Ternary alloy on the pyrochlore lattice: how to share the energy among clusters

The infinite pyrochlore lattice has sites (0,0,0), (1,1,0), (1,0,1), (0,1,1), repeated with periods (2,2,0), (2,0,2) and (0,2,2), with metric R² = x² + y² + z². Each site holds an atom X, Y or Z. An X or Y has the energy −μ, and a pair of them has V, labelled by its symmetry class and species. Z has no energy.

class | R² | example | pairs per site
1 | 2 | (0,0,0) to (1,1,0) | 3
3 | 8 | (0,0,0) to (−2,2,0), no site at its midpoint | 3

Bound the ground-state energy per site, E₀, for (V₁_XX, V₁_YY, V₁_XY, V₃_XX, V₃_YY, V₃_XY, μ_X, μ_Y) = (5, 5, −2, 1, 2, 2, 9, 10), (4, 4, 2, −1, 1, −2, 14, 2) and (4, 1, −1, −1, 1, 1, 6, 3).

With θ and P the fractions of sites and of ordered pairs that hold those species, the energy per site is E = 3V₁_XX P₁_XX + 3V₁_YY P₁_YY + 6V₁_XY P₁_XY + 3V₃_XX P₃_XX + 3V₃_YY P₃_YY + 6V₃_XY P₃_XY − μ_X θ_X − μ_Y θ_Y. If a cluster's energy ε averages to E over its symmetry images, then E₀ ≥ min ε. Equal shares divide each coefficient by the number of such terms in the cluster. Optimized shares, from a linear program, move weight between terms that are congruent under the lattice's symmetries. Consistent marginals also allow differences of congruent products that are not in H, which average to zero too. Every bound is checked exactly on all states. The clusters need not be nested, and a site's letter also stands for its value.

sites | cluster | terms in θ_X, θ_Y, P₁_XX, P₁_YY, P₁_XY, P₃_XX, P₃_YY, P₃_XY | states up to symmetry
4 | a (2,−2,0), b (3,−1,0), c (0,0,0), d (1,1,0) | 4, 4, 2, 2, 4, 2, 2, 4 | 27
6 | a (1,1,0), b (2,2,0), c (1,0,1), d (3,2,1), e (2,0,2), f (3,1,2) | 6, 6, 6, 6, 12, 3, 3, 6 | 92
7 | a (0,0,0), b (1,1,0), c (2,2,0), d (1,0,1), e (0,1,1), f (2,0,2), g (0,2,2) | 7, 7, 9, 9, 18, 3, 3, 6 | 495

The 4-site cluster can be checked by hand. The table below lists its states up to symmetry, with their sums of the terms in θ_X, θ_Y, P₁_XX, P₁_YY, P₁_XY, P₃_XX, P₃_YY, P₃_XY, and their energies.
For (5, 5, −2, 1, 2, 2, 9, 10), equal shares for (θ_X, θ_Y, P₁_XX, P₁_YY, P₁_XY, P₃_XX, P₃_YY, P₃_XY) are (−9/4, −5/2, 15/2, 15/2, −3, 3/2, 3, 3), which gives ε₁ ≥ −11.
For (4, 4, 2, −1, 1, −2, 14, 2), equal shares are (−7/2, −1/2, 6, 6, 3, −3/2, 3/2, −3), which gives ε₂ ≥ −17/2.
For (4, 1, −1, −1, 1, 1, 6, 3), equal shares are (−3/2, −3/4, 6, 3/2, −3/2, −3/2, 3/2, 3/2), which gives ε₃ ≥ −15/2.

abcd | sums of its terms | 4ε₁ | 2ε₂ | 4ε₃
ZZZZ | 0, 0, 0, 0, 0, 0, 0, 0 | 0 | 0 | 0
ZZZX | 1, 0, 0, 0, 0, 0, 0, 0 | −9 | −7 | −6
ZZZY | 0, 1, 0, 0, 0, 0, 0, 0 | −10 | −1 | −3
ZZXX | 2, 0, 1, 0, 0, 0, 0, 0 | 12 | −2 | 12
ZZXY | 1, 1, 0, 0, 1, 0, 0, 0 | −31 | −2 | −15
ZZYY | 0, 2, 0, 1, 0, 0, 0, 0 | 10 | 10 | 0
ZXZX | 2, 0, 0, 0, 0, 1, 0, 0 | −12 | −17 | −18
ZXZY | 1, 1, 0, 0, 0, 0, 0, 1 | −7 | −14 | −3
ZXXZ | 2, 0, 0, 0, 0, 0, 0, 0 | −18 | −14 | −12
ZXXX | 3, 0, 1, 0, 0, 1, 0, 0 | 9 | −12 | 0
ZXXY | 2, 1, 0, 0, 1, 0, 0, 1 | −28 | −15 | −15
ZXYZ | 1, 1, 0, 0, 0, 0, 0, 0 | −19 | −8 | −9
ZXYX | 2, 1, 0, 0, 1, 1, 0, 0 | −34 | −12 | −27
ZXYY | 1, 2, 0, 1, 0, 0, 0, 1 | 13 | −3 | 0
ZYZY | 0, 2, 0, 0, 0, 0, 1, 0 | −8 | 1 | 0
ZYXX | 2, 1, 1, 0, 0, 0, 0, 1 | 14 | −9 | 15
ZYXY | 1, 2, 0, 0, 1, 0, 1, 0 | −29 | 0 | −12
ZYYZ | 0, 2, 0, 0, 0, 0, 0, 0 | −20 | −2 | −6
ZYYX | 1, 2, 0, 0, 1, 0, 0, 1 | −29 | −9 | −12
ZYYY | 0, 3, 0, 1, 0, 0, 1, 0 | 12 | 12 | 3
XXXX | 4, 0, 2, 0, 0, 2, 0, 0 | 36 | −10 | 12
XXXY | 3, 1, 1, 0, 1, 1, 0, 1 | −1 | −13 | −3
XXYY | 2, 2, 1, 1, 0, 0, 0, 2 | 46 | −4 | 24
XYXY | 2, 2, 0, 0, 2, 1, 1, 0 | −44 | −4 | −30
XYYX | 2, 2, 0, 0, 2, 0, 0, 2 | −38 | −16 | −18
XYYY | 1, 3, 0, 1, 1, 0, 1, 1 | 3 | 5 | −3
YYYY | 0, 4, 0, 2, 0, 0, 2, 0 | 44 | 26 | 12

For (5, 5, −2, 1, 2, 2, 9, 10), take species Y where 3x − z ≡ 1, 3, 5 mod 10; species X for 2, 4, 8; otherwise species Z (20-site cell). Its moments (θ_X, θ_Y, P₁_XX, P₁_YY, P₁_XY, P₃_XX, P₃_YY, P₃_XY) are (3/10, 3/10, 1/30, 1/30, 2/15, 2/15, 2/15, 0), so E₀ ≤ −51/10. The table gives a lowest state of each cluster under equal shares, and its lower bounds. Gaps, in brackets, are relative to the ordering energy (a uniformly random configuration’s energy minus this one’s), −2 + 51/10 = 31/10. Consistent marginals gain nothing over optimized shares on these clusters. An entry “same” repeats the bound to its left.

sites | lowest state | equal | optimized
4 | XYXY | −11 (190%) | same
6 | XYYXXY | −19/2 (142%) | same
7 | XXZYYXX | −23/3 (83%) | −31/6 (2.2%)

So −31/6 ≤ E₀ ≤ −51/10. On 7 sites equal shares pick XXZYYXX, which, averaged over the cluster's symmetries, gives ⟨bʸdʸ⟩ = 1/3 but ⟨bʸcʸ⟩ = 0 (aˣ is 1 if a holds X, and otherwise 0), although these are congruent.

For (4, 4, 2, −1, 1, −2, 14, 2), take species Y at (5,1,0), (0,1,1), (3,2,1), (1,4,1), (0,3,3), (1,1,4); species Z at (0,0,0), (4,0,0), (2,2,0), (0,4,0), (2,0,2), (0,2,2), (0,0,4); otherwise species X, with periods (4,−2,2), (2,4,−2), (−2,2,4) (28-site cell). Its moments are (15/28, 3/14, 3/14, 0, 1/7, 9/28, 0, 3/14), so E₀ ≤ −201/28. Gaps, in brackets, are relative to the ordering energy, −8/3 + 201/28 = 379/84. Consistent marginals gain nothing over optimized shares on these clusters.

sites | lowest state | equal | optimized
4 | ZXZX | −17/2 (29%) | same
6 | XYYXXY | −8 (18%) | same
7 | XZXZZXY | −79/7 (91%) | −29/4 (1.6%)

So −29/4 ≤ E₀ ≤ −201/28. On 7 sites equal shares pick XZXZZXY, which gives ⟨bˣ⟩ = 0 but ⟨cˣ⟩ = 2/3.

For (4, 1, −1, −1, 1, 1, 6, 3), take species Z at (0,0,0), (1,0,5); species Y at (1,0,1), (0,2,2), (1,2,3), (0,0,4); otherwise species X, with periods (2,0,2), (0,4,0), (−2,2,4) (12-site cell). Its moments are (1/2, 1/3, 1/6, 1/18, 2/9, 1/2, 1/6, 0), so E₀ ≤ −25/6. Gaps, in brackets, are relative to the ordering energy, −4/3 + 25/6 = 17/6. Consistent marginals gain nothing over optimized shares on these clusters.

sites | lowest state | equal | optimized
4 | XYXY | −15/2 (118%) | same
6 | ZXYZXY | −5 (29%) | same
7 | XYXYYXX | −61/7 (161%) | −25/6

So E₀ = −25/6. On 7 sites equal shares pick XYXYYXX, which gives ⟨bʸ⟩ = 1 but ⟨cʸ⟩ = 0.

The linear programs for the two largest clusters took 0.05 s on 6 sites and 0.2 s on 7 sites.